Five particles with a Gaussian well in one dimension: the lowest level of each permutation symmetry

Five particles of equal mass move in the one-dimensional continuum at zero total momentum, with H = Σpᵢ²/2m + Σv(rᵢⱼ) over 10 pairs and v(r) = −8 exp(−r²). Units are ħ = m = 1. Functions of their positions are sorted by Young diagrams, from the symmetric [5] to the antisymmetric [1,1,1,1,1]. Bound the bottom E of the spectrum for each diagram. Which orderings follow?

Bounds and ranges are rounded outwards (lower ends down, upper ends up). Gaps come from the printed numbers.

Pairs. At zero total momentum H is the sum over pairs of ap² + v with a = 2/5 (Hall–Post), so an even pair is above that operator's lowest even level, and an odd pair above its lowest odd one (0 if there is none). These are at least −6.363 and −3.425. On average, even pairs outnumber odd ones by the diagram's content, Σ(column − row).
Stars. H is also half the sum, over each choice of a central particle, of the others moving independently around it in ap² + v with a = 1/4 (Lévy-Leblond). They must fill its levels as if each column of the diagram were one kind of fermion. Let Fₙ be the sum of the lowest n, and F′ₙ the same for particles that must vanish at the centre, which see each odd level twice. A column of length n then contributes [(5 − n)Fₙ + nF′ₙ₋₁]/2. The lowest states are at or above −6.681, −4.246, −2.251, −0.775 and −0.016.
diagram | content | even, odd pairs | pairs: E ≥ | star sum | stars: E ≥
[5] | 10 | 10, 0 | −63.63 | 10 F₁ | −66.81
[4,1] | 5 | 7.5, 2.5 | −56.29 | 1.5 F₂ + F′₁ + 6 F₁ | −60.73
[3,2] | 2 | 6, 4 | −51.88 | 3 F₂ + 2 F′₁ + 2 F₁ | −54.64
[3,1,1] | 0 | 5, 5 | −48.94 | F₃ + 1.5 F′₂ + 4 F₁ | −52.64
[2,2,1] | −2 | 4, 6 | −46.01 | F₃ + 1.5 F′₂ + 1.5 F₂ + F′₁ | −46.56
[2,1,1,1] | −5 | 2.5, 7.5 | −41.60 | 0.5 F₄ + 2 F′₃ + 2 F₁ | −38.88
[1,1,1,1,1] | −10 | 0, 10 | −34.25 | 2.5 F′₄ | −25.11
Stars beat pairs for [2,1,1,1] and [1,1,1,1,1].

Upper bounds come from one determinant for each column, a product that has exactly that symmetry because the columns fill nested sets of oscillator orbitals, the lowest being exp(−r²/2s). With Q quanta, their internal kinetic energy is (Q + 2)/2s, and their potential energy is a sum of Talmi integrals Iₖ, the means of v in the densities r²ᵏ exp(−r²/2s). As v is concave in r², any tangent α + λr² lies above it, and that solvable problem bounds E from the same side (envelope theory). The gap to the best lower bound is relative to the size of the lower bound.
diagram | Q | ⟨V⟩ | s | E ≤ | envelope: E ≤ | gap
[5] | 0 | 10I₀ | 0.134 | −63.58 | −62.62 | 0.079%
[4,1] | 1 | (15/2)I₀ + (5/2)I₁ | 0.143 | −56.13 | −54.32 | 0.28%
[3,2] | 2 | (23/4)I₀ + (7/2)I₁ + (3/4)I₂ | 0.153 | −49.01 | −46.30 | 5.5%
[3,1,1] | 3 | (19/4)I₀ + (39/8)I₁ − (3/2)I₂ + (15/8)I₃ | 0.169 | −42.87 | −38.57 | 12%
[2,2,1] | 4 | (57/16)I₀ + (91/16)I₁ − (33/16)I₂ + (45/16)I₃ | 0.18 | −36.48 | −31.14 | 21%
[2,1,1,1] | 6 | (35/16)I₀ + (535/64)I₁ − (75/8)I₂ + (475/32)I₃ − (175/16)I₄ + (315/64)I₅ | 0.222 | −26.44 | −17.23 | 32%
[1,1,1,1,1] | 10 | a sum up to I₇ | 0.359 | −10.73 | – | 57%

What follows. The bounds order 19 of the 21 pairs of diagrams, through chains of these steps: [5] is below [4,1]; [4,1] is below [3,2]; [3,2] is below [3,1,1] and [2,2,1]; [3,1,1] is below [2,1,1,1]; [2,2,1] and [2,1,1,1] are below [1,1,1,1,1]. The step from [5] to [4,1] costs between 7.29 and 7.50.